Quantum Max Cut on a bipartite graph with 7 vertices and 8 edges

On 7 qubits, hᵢⱼ = (1 − SWAPᵢⱼ)/2 projects on a singlet. Bound the top eigenvalue λ of Σ hᵢⱼ over the 8 edges 1–2, 1–4, 2–3, 3–4, 4–5, 4–7, 5–6, 6–7.

Bounds are rounded outwards (lower ones down, upper ones up). Percentages come from the printed bounds, and the share of λ that the matching achieves is rounded down.

Any state's score bounds λ from below. A maximum cut, {1,3,5,7} | {2,4,6}, takes every edge, and scores 8/2 as a product state. Singlets on the matching 2–3, 4–7, 5–6 leave 1/4 on the other edges, and score 3 + 5/4 = 4.25.

From above, a star of d edges has Σh ≤ (d+1)/2, so the positive parts of 2⟨h⟩ − 1 form a fractional matching. Its dual, yᵢ + yⱼ ≥ 1 with y = 1 on {2,4,6} (0 elsewhere), gives λ ≤ (8 + 3)/2 = 5.5.

Squares of Hermitian operators are nonnegative, and expand by h² = h and {hᵢⱼ, hᵢₖ} = (hᵢⱼ + hᵢₖ − hⱼₖ)/2. Images are under the 8 symmetries generated by (5 7), (1 3) and (1 5)(2 6)(3 7).
  (3 − 2(h₁₂ + h₂₃))² = 9 − 6(h₁₂ + h₂₃) − 2h₁₃, weight 5, 2 images
  (5 − 2(h₁₄ + h₃₄ + h₄₅ + h₄₇))² = 25 − 10(h₁₄ + h₃₄ + h₄₅ + h₄₇) − 2(h₁₃ + h₁₅ + h₁₇ + h₃₅ + h₃₇ + h₅₇), weight 3
The weighted sum is ≥ 0, with constant 2×5×9 + 3×25 = 165. Dropping non-edges, each coefficient of −h should reach 30:
  1–2, 2–3, 5–6, 6–7: 5×6 = 30
  1–4, 3–4, 4–5, 4–7: 3×10 = 30
So λ ≤ 165/30 = 5.5.

Diagonalization certifies 5.38150 ≤ λ ≤ 5.38151. Measured from the lower end, the stars are 2.2% off and these squares 2.2%. At level k of a hierarchy, a semidefinite program finds the best sum of squares of degree-k polynomials in Paulis or swaps:
  Pauli level 1 (7 moments): λ ≤ 8.0001, 49% off
  swap level 1 (30 moments): λ ≤ 5.3956, 0.26% off
  Pauli level 2 (30 moments): λ ≤ 5.38244, 0.017% off
  swap level 2 (50 moments, 0.2 s): λ ≤ 5.38151, <0.001% off

Uncertified ⟨h⟩ at swap level 1 (in brackets, the top eigenstate), for one edge of each symmetry class: 0.74 (0.74) on 1–2, 0.61 (0.60) on 1–4.

Total spin 7/2 scores 0. For each lower total spin S, the top eigenvalue, and its bound from swap level 1 with ⟨hS²⟩ = S(S+1)⟨h⟩ imposed:
  S = 5/2, irrep [6,1], dimension 7 − 1 = 6: x/2 ≈ 2.707, where x² − 8x + 14 = 0; bound 2.708
  S = 3/2, irrep [5,2], dimension 21 − 7 = 14: x/2 ≈ 4.240, where x³ − 14x² + 52x − 44 = 0; bound 4.326
  S = 1/2, irrep [4,3], dimension 35 − 21 = 14: x/2 ≈ 5.382, where x³ − 20x² + 118x − 200 = 0; bound 5.389
Only S = 1/2 has a bound reaching λ.

By the printed squares alone, the matching achieves 4.25/5.5 ≥ 77.2% of λ.